Bounds from concavity in the attractive Hubbard model on the ladder with unequal legs at n = 1/3

Spin-½ electrons move on an infinite one-dimensional lattice with sites A and B in each cell. Each cell's bonds, with the far end's cell offset in brackets, are of three types:
  α (one leg): A–A(1), with t = 1
  β (the other leg): B–B(1), with t = 0.7
  γ (rungs): A–B, with t = 0.5
Each site has three bonds.

  H = −Σ_bonds t T_ij + Σ_sites U d_i,

with T_ij = Σ_σ (c†_iσ c_jσ + h.c.), n_i = n_i↑ + n_i↓ and d_i = n_i↑ n_i↓. Here U = −6. There are n = 1/3 electrons per site, or 2/3 per cell, and e is the ground-state energy per site. Let x = 0.7 be the hopping on the β bonds. What do energy bounds at other values of x prove about w = ⟨∂H/∂x⟩ per site, in any ground state at x = 0.7?

Bounds on e and w are rounded outwards (lower ones down, upper ones up), and a tiny safety margin can shift even round values. Gaps come from the printed numbers.

Here w = −0.5⟨T_ij on β bonds⟩, averaged over equivalent terms. The ground state at x = 0.7 is a trial state at any other x, so e(x) ≤ e(0.7) + (x − 0.7)w. A lower bound at a larger x therefore limits w from below, and one at a smaller x from above.

Lower bounds come from Anderson's argument. In a symmetry-averaged state equivalent terms have equal means, so one cell of H − μ Σ n_i has the same mean as any cluster operator h with the same total coefficient for each type of term. That mean is at least the lowest level of h over all particle numbers. The coefficients are optimized on the sites A0 B0 A1 B1, and then on A0 B0 A1 B1 A2 B2 A3 B3, there with T_ij and S_i·S_j allowed on further pairs (S_i the spin at i), in 7 s a point. Sites are named by position, so B1 is site B of cell 1. Upper bounds are from matrix-product states of bond dimension up to 56. The gap between the two is given relative to the energy that the upper bound gains over uncorrelated sites, filled at random so as to minimize just the on-site terms.

At x = 0.7, with sites numbered from 1 as listed, the coefficients on four sites, at μ = −4.055, round to
  h = −T_13 − 0.7 T_24 − 0.5(T_12 + T_34)/2 − 6(d_1 + d_3)/2 − 6(d_2 + d_4)/2 + 4.055(n_1 + n_3)/2 + 4.055(n_2 + n_4)/2.
With 0, 1, 2, … electrons the lowest levels are about 0.000, 0.89, −0.0003, 1.22, 0.54, 2.28, 2.11, 4.05, 4.22. The proved minimum gives e ≥ [−0.0003 − 4.055 × 2/3]/2 ≥ −1.3519. Keeping more decimals of the minimum gives −1.3518.

At x = 1.4, the coefficients on four sites, at μ = −4.73, round to
  h = −T_13 − 1.4 T_24 − 0.5(T_12 + T_34)/2 − 6(d_1 + d_3)/2 − 6(d_2 + d_4)/2 + 4.73(n_1 + n_3)/2 + 4.73(n_2 + n_4)/2.
The levels are about 0.000, 0.84, −0.002, 1.29, 0.78, 3.02, 3.46, 6.03, 6.92. The proved minimum gives e ≥ [−0.0018 − 4.73 × 2/3]/2 ≥ −1.5776. A separate certificate, not shown, has less rounded coefficients, and its own minimum over all particle numbers gives −1.5774.

The table's other lower bounds, including all those on 8 sites, come from separate certificates that are not shown. Unless stated otherwise, what follows uses the better lower bound in each row.
x | lower bound, 4 sites | lower bound, 8 sites | upper bound | uncorrelated sites | gap
0 | −1.3471 | −1.2124 | – | – | –
0.175 | −1.3478 | −1.2132 | – | – | –
0.35 | −1.3488 | −1.2141 | −1.1937 | −1.0000 | 11%
0.525 | −1.3501 | −1.2155 | – | – | –
0.7 | −1.3518 | −1.2177 | −1.1971 | −1.0000 | 10%
1.05 | −1.3882 | −1.2545 | – | – | –
1.4 | −1.5774 | −1.3858 | −1.3440 | −1.0000 | 12%
2.1 | −2.0011 | −1.7281 | – | – | –
2.8 | −2.4444 | −2.1027 | – | – | –

The chords from x = 0.7 are:
  to 0: w ≤ (−1.1971 + 1.2124)/0.7 ≤ 0.022
  to 0.175: w ≤ (−1.1971 + 1.2132)/0.525 ≤ 0.031
  to 0.35: w ≤ (−1.1971 + 1.2141)/0.35 ≤ 0.049
  to 0.525: w ≤ (−1.1971 + 1.2155)/0.175 ≤ 0.106
  to 1.05: w ≥ (−1.2545 + 1.1971)/0.35 ≥ −0.164
  to 1.4: w ≥ (−1.3858 + 1.1971)/0.7 ≥ −0.270
  to 2.1: w ≥ (−1.7281 + 1.1971)/1.4 ≥ −0.380
  to 2.8: w ≥ (−2.1027 + 1.1971)/2.1 ≥ −0.432
So −0.164 ≤ w ≤ 0.022, from x = 1.05 and 0. The trial state has −0.019 (uncertified). With four sites the range is −0.544 to 0.215. The short chord to 0.525 is not the best, and over so small a step the gap 0.0206 amounts to 0.12 in w.

At x = 0.35 the best chords go to 0.7 and 0: w ≥ (−1.2177 + 1.1937)/0.35 ≥ −0.069 and w ≤ (−1.1937 + 1.2124)/0.35 ≤ 0.054, against −0.006 in the trial state.
At x = 1.4 the best chords go to 2.8 and 1.05: w ≥ (−2.1027 + 1.3440)/1.4 ≥ −0.542 and w ≤ (−1.3440 + 1.2545)/0.35 ≤ −0.255, against −0.390 in the trial state.
Thus w falls by at least 0.186 from x = 0.35 to 1.4. Concavity also fills in the table: e(0.875) is at least the average of −1.2177 and −1.2545, so at least −1.2361, and at most −1.1971 + 0.175 × (0.022) ≤ −1.1932.